Random isotopes in a harmonic face-centred cubic lattice: the zero-point energy

Atoms of mass 1 on an infinite face-centred cubic lattice move in three dimensions. A spring along the unit vector d costs ½K(d·(x_i − x_j))², with K = 2 to first neighbours (6 springs per atom) and K = 1 to second neighbours (3 springs per atom). Independently, with probability 1/5, each atom has its mass multiplied by 1/4.
Bound the quantum ground-state energy per atom, e, with ħ = 1.

Bounds and ranges, including those in percent, are rounded outwards (lower ends down, upper ends up). Gaps and other percentages come from the printed bounds.

Let ξ = 1 or 4 be the factor on an atom's inverse mass, so that ξ_k = ⟨ξᵏ⟩ = 1.6, 4, 13.6, 52, 205.6. With D the force-constant matrix in mass-weighted coordinates, e = ½ tr √D per atom. This is 4.62042 to 4.62108 if every ξ = 1, and 9.24084 to 9.24215 if every ξ = 4. It is jointly concave in the ξ's and, as a trace norm, jointly convex in their square roots. By Jensen's inequality, the uniform crystal with ξ = 1.6 gives e ≤ 5.8453, and that with ξ = 1.44 = ⟨√ξ⟩² gives e ≥ 5.5445. The latter is also the energy of two pure domains, up to rounding.

At most μ₀ = 3 modes per atom can have ω > 0. The moments μ_k = tr Dᵏ per atom are sums over closed walks on the atoms. Staying has the matrix weight Σ K ddᵀ/m, and stepping along a spring −K ddᵀ/m. Using one atom j times brings a factor ξ_j:
μ₁ = 30ξ₁ = 48
μ₂ = 300ξ₂ + 54ξ₁² = 1338.24
μ₃ = 3000ξ₃ + 1620ξ₁ξ₂ + 48ξ₁³ = 51364.608
μ₄ = 30000ξ₄ + 21600ξ₁ξ₃ + 10998ξ₂² + 3468ξ₁²ξ₂ + 480ξ₁⁴ = 2244642.048
μ₅ = 300000ξ₅ + 270000ξ₁ξ₄ + 279900ξ₂ξ₃ + 62700ξ₁²ξ₃ + 63660ξ₁ξ₂² + 26400ξ₁³ξ₂ − 1320ξ₁⁵ ≈ 1.036019×10⁸

Now 2e sums ω over the modes, and μ_k sums ω²ᵏ. By Hölder's inequality, e ≤ ½√(μ₀μ₁) ≤ 6.0000 and e ≥ ½√(μ₁³/μ₂) ≥ 4.5453. Polynomials that are nonnegative for ω ≥ 0 and have no odd power beyond ω, summed over the modes, do better:
(ω − 3)²(ω − 7)²(ω² + 20ω + 121) = ω⁶ − 137ω⁴ + 9223ω² − 42000ω + 53361 ≥ 0, so 84000e ≤ 53361μ₀ + 9223μ₁ − 137μ₂ + μ₃, or e ≤ 5.6050.
ω(ω − 4)²(ω − 7)²(149ω³ + 3278ω² + 25589ω + 74536) = 149ω⁸ − 20154ω⁶ + 987029ω⁴ − 25852400ω² + 58436224ω ≥ 0, so 116872448e ≥ 25852400μ₁ − 987029μ₂ + 20154μ₃ − 149μ₄, or e ≥ 5.3116.

Such polynomials with n double roots need the moments up to μ_2n, and the best roots are Gauss nodes. The moments are exact, from an expansion in the fluctuations of ξ with the listed number of terms.
n | μ_2n/μ_(2n−1) | terms | e ≥ | e ≤ | gap/upper bound | seconds from n − 1 to n
2 | 43.7 | 9486 | 5.370 | 5.601 | 4.1% | 0.03
3 | 47.6 | 163410 | 5.483 | 5.571 | 1.6% | 0.5
4 | 49.6 | 2597202 | 5.5222 | 5.5589 | 0.66% | 10
The moments haven't caught up with the lower bound from uniform crystals, and 5.5445 ≤ e ≤ 5.5589.

The random mixture lies at most 0.26% above two pure domains. At other probabilities, with n = 3 or the domains for the lower bound:
probability | μ₁ | μ₂ | e ≥ | e ≤ | excess over domains
0.1 | 39 | 841.26 | 5.0824 (domains) | 5.1020 | at most 0.39%
0.25 | 52.5 | 1590.375 | 5.7755 (domains) | 5.8032 | at most 0.48%
0.5 | 75 | 2887.5 | 6.9306 (domains) | 6.9589 | at most 0.41%
0.75 | 97.5 | 4245.375 | 8.0857 (domains) | 8.1089 | at most 0.29%
0.9 | 111 | 5089.26 | 8.7787 (domains) | 8.7953 | at most 0.19%